The saturation field of the spin-(½, ½, ½, 3/2) Heisenberg checkerboard ladder

Each cell n ∈ ℤ has spins aₙ, bₙ, cₙ and dₙ of lengths ½, ½, ½ and 3/2 (ħ = 1), and

H = H₀ − h Sᶻ_total, with H₀ = Σₙ [aₙ·cₙ + bₙ·dₙ + cₙ·aₙ₊₁ + dₙ·bₙ₊₁ + aₙ·bₙ + cₙ·dₙ + 0.25 (aₙ·dₙ + bₙ·cₙ)].

Bracket h_sat, the least h at which the polarized state is a ground state.

Upper bounds are rounded up.

The polarized state has ⟨H₀⟩ = 3 × 1/4 + 3 × 3/4 + 0.25 × 3/4 + 0.25 × 1/4 = 3.25 per cell. A magnon (one spin lowered by a step) of momentum k costs an eigenvalue of h + T, where the Hermitian matrix T has

T_aa = −1.875, T_bb = −3.625, T_cc = −2.625, T_dd = −1.625, T_ab = 0.5, T_ac = 0.5 (1 + e^(−ik)), T_ad = 0.125√3, T_bc = 0.125, T_bd = 0.5√3 (1 + e^(−ik)), T_cd = 0.5√3.

With u = cos k, det(h + T) = h⁴ − 9.75h³ − 2uh² + 31.375h² + 10uh − 36.8125h + (45/64)u² − 11.25u + 675/64. This is h(h − 3.25)(h² − 6.5h + 8.25) at k = 0 and h⁴ − 9.75h³ + 33.375h² − 46.8125h + 22.5 at k = π. Over all k, the largest root in h occurs at k = 0. Below it a magnon lowers the energy, so h_sat ≥ h₁ = (13 + √37)/4 ≈ 4.77069.

For each spin let ν = s − Sᶻ and β = S⁺/√(2s). Then, summing the quadratic form over sites, H = const + β†(h + T)β + V, with

V = Σₙ [ν(aₙ)ν(cₙ) + ν(bₙ)ν(dₙ) + ν(cₙ)ν(aₙ₊₁) + ν(dₙ)ν(bₙ₊₁) + ν(aₙ)ν(bₙ) + ν(cₙ)ν(dₙ) + 0.25 [ν(aₙ)ν(dₙ) + ν(bₙ)ν(cₙ)] + (h − 1.625) ν(dₙ)(ν(dₙ) − 1)/3].

Every part is nonnegative at h₁, so h_sat = h₁ exactly.

For comparison, H is the sum of the translates of

K = a₂·c₂ + b₂·d₂ + c₁·a₂ + d₁·b₂ + a₂·b₂ + (1/2) (c₁·d₁ + c₂·d₂) + (1/4) (a₂·d₂ + b₂·c₂) − h[aᶻ₂ + bᶻ₂ + (1/2) (cᶻ₁ + cᶻ₂ + dᶻ₁ + dᶻ₂)],

whose polarized state lies below all its states with 1, 2, 3 and 4 magnons beyond h ≈ 4.7731, 4.134, 3.662 and 2.959 respectively (no larger number needs more than the highest of these), so h_sat ≤ 4.7731. Adding to K the best terms that cancel between translates gives 4.77070.

With coupling g on aₙ·dₙ + bₙ·cₙ, the cluster a₁…d₂ confirms each h₁ as h_sat to 0.00001:

g | h₁ | reached at
−0.25 | (11 + √61)/4 ≈ 4.7026 | k = 0
0.125 | 4.75 | k = 0
0.375 | (27 + √129)/8 ≈ 4.7947 | k = 0
0.5 | (7 + √7)/2 ≈ 4.8229 | k = 0
0.75 | (15 + √21)/4 ≈ 4.8956 | k = 0
1 | 5 | k = 0